Effective mass along ∇x from the ground state's density, in a hexagonal lattice with plane group p6

In the infinite continuum, H = −∇² + (∇²√ρ)/√ρ has ground state √ρ, where

ρ = 1 + 0.15 C₁ + 0.15 C₂ − 0.08 C₃
C₁ = cos x + cos y + cos(x − y)
C₂ = cos(3x − 2y) + cos(2x + y) + cos(x − 3y)
C₃ = cos 3x + cos 3y + cos(3x − 3y)

The coordinates are the phases of the reciprocal basis vectors, in which ∇² = ∂x² + ∂x∂y + ∂y². For small k along ∇x the lowest band is φ|k|². Bound φ = m/m*, which is also a mean-field condensate's superfluid fraction at this density.

Bounds are rounded outwards (lower ones down, upper ones up). Percentages come from the printed numbers.

For periodic u, the state √ρ exp(iκ(x + u)) has energy κ²J, where J = ⟨ρ|∇(x + u)|²⟩ is a mean over the cell. The best u is exact to order κ², so φ = min J. Subdividing the cell proves 0.3 ≤ ρ ≤ 1.67, so φ ≥ 0.3. By Cauchy–Schwarz, any conserved current also gives a lower bound. A uniform one gives φ ≥ 1/⟨1/ρ⟩ ≥ 0.91. At fixed x, ρ averages to 1 + 0.15 cos x − 0.08 cos 3x, so the best u(x) gives the harmonic mean of that, φ ≤ 0.986.

Any u has a residual r = ∇·ρ∇(x + u), and correcting it would lower J by exactly ⟨r (−∇·ρ∇)⁻¹ r⟩. Replacing ρ there by its extremes puts the minimum between J − R/0.3 and J − R/1.67, where R = ⟨r (−∇²)⁻¹ r⟩. These 40 waves are needed, with −∇²f = tf:

wave | t | mean square
f₁ = sin x | 1 | 1/2
f₂ = sin(x − y) | 1 | 1/2
f₃ = sin y | 1 | 1/2
f₄ = sin(3x − 2y) | 7 | 1/2
f₅ = sin(2x + y) | 7 | 1/2
f₆ = sin(x − 3y) | 7 | 1/2
f₇ = sin 3x | 9 | 1/2
f₈ = sin(3x − 3y) | 9 | 1/2
f₉ = sin 3y | 9 | 1/2
f₁₀ = sin(2x − y) | 3 | 1/2
f₁₁ = sin(x + y) | 3 | 1/2
f₁₂ = sin 2x | 4 | 1/2
f₁₃ = sin(2x − 2y) | 4 | 1/2
f₁₄ = sin 2y | 4 | 1/2
f₁₅ = sin(3x − y) | 7 | 1/2
f₁₆ = sin(2x − 3y) | 7 | 1/2
f₁₇ = sin(x + 2y) | 7 | 1/2
f₁₈ = sin(4x − 2y) | 12 | 1/2
f₁₉ = sin(2x + 2y) | 12 | 1/2
f₂₀ = sin(4x − y) | 13 | 1/2
f₂₁ = sin(4x − 3y) | 13 | 1/2
f₂₂ = sin(3x + y) | 13 | 1/2
f₂₃ = sin(x + 3y) | 13 | 1/2
f₂₄ = sin(x − 4y) | 13 | 1/2
f₂₅ = sin 4x | 16 | 1/2
f₂₆ = sin(5x − 2y) | 19 | 1/2
f₂₇ = sin(3x − 5y) | 19 | 1/2
f₂₈ = sin(2x + 3y) | 19 | 1/2
f₂₉ = sin(5x − y) | 21 | 1/2
f₃₀ = sin(4x − 5y) | 21 | 1/2
f₃₁ = sin(x + 4y) | 21 | 1/2
f₃₂ = sin(6x − 3y) | 27 | 1/2
f₃₃ = sin(3x + 3y) | 27 | 1/2
f₃₄ = sin(6x − 2y) | 28 | 1/2
f₃₅ = sin(6x − 4y) | 28 | 1/2
f₃₆ = sin(4x + 2y) | 28 | 1/2
f₃₇ = sin(2x + 4y) | 28 | 1/2
f₃₈ = sin(6x − 5y) | 31 | 1/2
f₃₉ = sin(5x + y) | 31 | 1/2
f₄₀ = sin 6x | 36 | 1/2

∇x·∇C₁ = −f₁ − 0.5 f₂ − 0.5 f₃, ∇x·∇C₂ = −2 f₄ − 2.5 f₅ + 0.5 f₆ and ∇x·∇C₃ = −3 f₇ − 1.5 f₈ − 1.5 f₉. So u = 0 has r = −0.15 f₁ − 0.075 f₂ − 0.075 f₃ − 0.3 f₄ − 0.375 f₅ + 0.075 f₆ + 0.24 f₇ + 0.12 f₈ + 0.12 f₉ and R = 0.15²×(1/2)/1 + 0.075²×(1/2)/1 + 0.075²×(1/2)/1 + 0.3²×(1/2)/7 + 0.375²×(1/2)/7 + 0.075²×(1/2)/7 + 0.24²×(1/2)/9 + 0.12²×(1/2)/9 + 0.12²×(1/2)/9 ≈ 0.03855, giving 0.871 ≤ φ ≤ 0.977, which gains nothing from below. Next vary u in f₁, f₄, f₅ and f₇.

−∇·(C₁∇f₁) = (1/4) f₂ + (1/4) f₃ + (3/4) f₁₀ + (3/4) f₁₁ + f₁₂
−∇·(C₂∇f₁) = (3/4) f₉ + (3/4) f₁₁ + (1/2) f₁₃ + (1/4) f₁₆ + (3/2) f₁₈ + (7/4) f₂₂
−∇·(C₃∇f₁) = −(1/4) f₆ + f₁₂ + (1/4) f₁₆ + (5/4) f₂₁ + (5/4) f₂₃ + 2 f₂₅
−∇·(C₁∇f₄) = (15/4) f₈ + (9/4) f₁₀ + (5/2) f₁₃ + (13/4) f₁₅ + (9/2) f₁₈ + (19/4) f₂₁
−∇·(C₂∇f₄) = (7/4) f₅ + (7/4) f₆ + (21/4) f₂₉ + (21/4) f₃₀ + 7 f₃₅
−∇·(C₃∇f₄) = −(1/4) f₃ − (1/2) f₁₄ + (11/4) f₂₂ + (17/4) f₂₇ + (13/2) f₃₄ + (29/4) f₃₈
−∇·(C₁∇f₅) = (15/4) f₇ + (9/4) f₁₁ + (5/2) f₁₂ + (13/4) f₁₇ + (9/2) f₁₉ + (19/4) f₂₂
−∇·(C₂∇f₅) = (7/4) f₄ − (7/4) f₆ + (21/4) f₂₉ + (21/4) f₃₁ + 7 f₃₆
−∇·(C₃∇f₅) = (1/4) f₂ + (1/2) f₁₃ − (11/4) f₂₄ + (17/4) f₂₆ + (13/2) f₃₇ + (29/4) f₃₉
−∇·(C₁∇f₇) = (15/4) f₅ + 3 f₁₂ + (15/4) f₁₅ + (21/4) f₂₀ + (21/4) f₂₂ + 6 f₂₅
−∇·(C₂∇f₇) = (3/4) f₂ + (3/2) f₁₄ + (15/4) f₂₁ + (21/4) f₂₈ + (15/2) f₃₄ + (33/4) f₃₉
−∇·(C₃∇f₇) = (9/4) f₈ + (9/4) f₉ + (27/4) f₃₂ + (27/4) f₃₃ + 9 f₄₀

With coefficients c₁, c₄, c₅ and c₇, J = 1 + 0.15 c₁ + 0.3 c₄ + 0.375 c₅ − 0.24 c₇ + 0.5 c₁² + 3.5 c₄² + 0.2625 c₄c₅ + 3.5 c₅² + 0.5625 c₅c₇ + 4.5 c₇². Near its minimum, u = −0.15 f₁ − 0.04 f₄ − 0.05 f₅ + 0.03 f₇ has J ≈ 0.9689 and
r = −0.07375 f₂ − 0.068575 f₃ − 0.006875 f₄ − 0.031375 f₅ + 0.075375 f₆ − 0.001875 f₇ + 0.1479 f₈ + 0.142275 f₉ + 0.030375 f₁₀ + 0.050625 f₁₁ + 0.01575 f₁₂ + 0.02425 f₁₃ − 0.00515 f₁₄ + 0.002625 f₁₅ + 0.002625 f₁₆ + 0.024375 f₁₇ + 0.06075 f₁₈ + 0.03375 f₁₉ − 0.023625 f₂₀ − 0.003375 f₂₁ + 0.042575 f₂₂ − 0.015 f₂₃ + 0.011 f₂₄ − 0.051 f₂₅ − 0.017 f₂₆ − 0.0136 f₂₇ − 0.023625 f₂₈ + 0.070875 f₂₉ + 0.0315 f₃₀ + 0.039375 f₃₁ + 0.0162 f₃₂ + 0.0162 f₃₃ − 0.05455 f₃₄ + 0.042 f₃₅ + 0.0525 f₃₆ − 0.026 f₃₇ − 0.0232 f₃₈ − 0.066125 f₃₉ + 0.0216 f₄₀.
Then R ≈ 0.00946 (its largest parts being 29% from f₂, 25% from f₃ and 13% from f₈), so 0.937 ≤ φ ≤ 0.964. The best u has the symmetry of ∇x·∇ρ, and all such waves up to a cutoff give:

symmetrized waves in u | J ≤ | φ ≥ | φ ≤ | width/(1 − φ) | time
18 with t ≤ 9 | 0.9597 | 0.9552 | 0.9589 | 8.8% | 9 ms
42 with t ≤ 21 | 0.9586 | 0.9571 | 0.9583 | 2.9% | 1 ms
93 with t ≤ 49 | 0.958041 | 0.957961 | 0.958027 | 0.16% | 2 ms
210 with t ≤ 112 | 0.95801002 | 0.95800884 | 0.95800981 | 0.0023% | 14 ms

So 1.0438306 ≤ m*/m ≤ 1.0438318. Second order in ρ − 1 gives 1 − 0.03855, which is provably too high, by about 8.2% of 1 − φ.

Changing the modulation gives:

ρ | second order | certified φ
1 + 0.075 C₁ + 0.075 C₂ − 0.04 C₃ | 0.9904 | [0.9901, 0.9902]
1 − 0.075 C₁ − 0.075 C₂ + 0.04 C₃ | 0.9904 | [0.9902, 0.9903]
1 + 0.15 C₂ − 0.08 C₃ | 0.9783 | [0.9782, 0.9783]
1 + 0.15 C₁ − 0.08 C₃ | 0.9783 | [0.9782, 0.9783]
1 + 0.15 C₁ + 0.15 C₂ | 0.9663 | [0.9650, 0.9651]